Hydrogen in a spherical cavity with a Robin wall: local-energy bounds

In atomic units, H = −½∇² − 1/r acts in the 3D continuum region r < 8, with ∂ψ/∂r = −½ψ at r = 8. Bound E, the lowest level with ℓ = 1, from both sides. Levels are counted within that sector.

Bounds are rounded outwards (lower ones down, upper ones up). Gaps come from the printed numbers.

Put r = 8x and write the radial function as r f(x). On 0 < x < 1,
  Hf = [−x f″ − 4f′ − 16f]/(128x).
The boundary condition is f′(1) = −5f(1). If f > 0 inside, E lies between the extremes of the local energy e = Hf/f (Barta). For e to stay finite, f needs f′(0) = −4f(0) (the cusp).

For f = a₀ + a₁x + a₂x² that means 4a₀ + a₁ = 0 and 5a₀ + 6a₁ + 7a₂ = 0, so f = 7 − 28x + 19x². It has a zero between 0 and 1/2, since f(1/2) = −9/4, and gives no bound.

Degree 5 allows:
  f = 58 − 232x + 426x² − 427x³ + 224x⁴ − 48x⁵,
  f′ = −232 + 852x − 1281x² + 896x³ − 240x⁴,
  f″ = 852 − 2562x + 2688x² − 960x³,
  128x·Hf = −548x + 870x² + 560x³ − 1664x⁴ + 768x⁵,
  e = (−274 + 435x + 280x² − 832x³ + 384x⁴)/(3712 − 14848x + 27264x² − 27328x³ + 14336x⁴ − 3072x⁵).
Expand both polynomials in x^j(1 − x)^(5 − j):
j | numerator | denominator | ratio
0 | −274 | 3712 | −0.074
1 | −935 | 3712 | −0.252
2 | −720 | 4992 | −0.144
3 | −122 | 2496 | −0.049
4 | −70 | 640 | −0.109
5 | −7 | 64 | −0.109
The denominators are positive, so f has no other zero and e is a weighted mean of the ratios. Rows 1 and 3, rounded outwards, prove −0.252 ≤ E ≤ −0.048. Subdivision sharpens that to −0.138 ≤ E ≤ −0.073, with e least near x = 0.45.

Degree 7 does better:
  f = 67 − 268x + 529x² − 671x³ + 582x⁴ − 336x⁵ + 116x⁶ − 18x⁷,
  f′ = −268 + 1058x − 2013x² + 2328x³ − 1680x⁴ + 696x⁵ − 126x⁶,
  f″ = 1058 − 4026x + 6984x² − 6720x³ + 3480x⁴ − 756x⁵,
  128x·Hf = −1002x + 3614x² − 5560x³ + 4128x⁴ − 888x⁵ − 596x⁶ + 288x⁷,
  e = (−501 + 1807x − 2780x² + 2064x³ − 444x⁴ − 298x⁵ + 144x⁶)/(4288 − 17152x + 33856x² − 42944x³ + 37248x⁴ − 21504x⁵ + 7424x⁶ − 1152x⁷).
Expand both polynomials in x^j(1 − x)^(7 − j):
j | numerator | denominator | ratio
0 | −501 | 4288 | −0.1168
1 | −1700 | 12864 | −0.1322
2 | −2459 | 20992 | −0.1171
3 | −2266 | 19136 | −0.1184
4 | −1383 | 11072 | −0.1249
5 | −462 | 3904 | −0.1183
6 | −93 | 768 | −0.1211
7 | −8 | 64 | −0.1250
Rows 1 and 0 prove −0.1322 ≤ E ≤ −0.1168. Subdivision sharpens that to −0.1250 ≤ E ≤ −0.1168, with e least at x = 1.

The next level in the sector is Δ ≈ 0.181 higher. Polynomials fitted to flatten e about a numerical solution's energy, checked exactly, give:
degree | lower | upper | gap/Δ | seconds
4 | −0.18 | −0.02 | 0.88 | 0.009
6 | −0.1255 | −0.1175 | 0.044 | 0.009
8 | −0.12172 | −0.12155 | 9.4e-4 | 0.01
10 | −0.1216386 | −0.1216365 | 1.2e-5 | 0.02
13 | −0.1216375681 | −0.1216375666 | 8.3e-9 | 0.02

At E ≈ −0.12164 the eigenfunction's series begins 1 − 4x + 7.96x² − 10.5x³ + 10.4x⁴ − 8.28x⁵, and f/67 begins 1 − 4x + 7.90x² − 10.0x³ + 8.69x⁴ − 5.01x⁵. The printed f of degree 7 has ⟨r⟩ ≈ 4.375, against 4.370 for the eigenfunction (both uncertified). Its bounds are 0.045 Δ apart, while its mean energy is only 5.6e-6 Δ above E (from unrounded values).

Local-energy bounds on the same level with ∂ψ/∂r = −σψ at r = 8:
σ | lower | upper
0 | −0.14897 | −0.14896
0.1 | −0.13909 | −0.13908
1 | −0.11472 | −0.11471
∞ (ψ = 0) | −0.10446 | −0.10445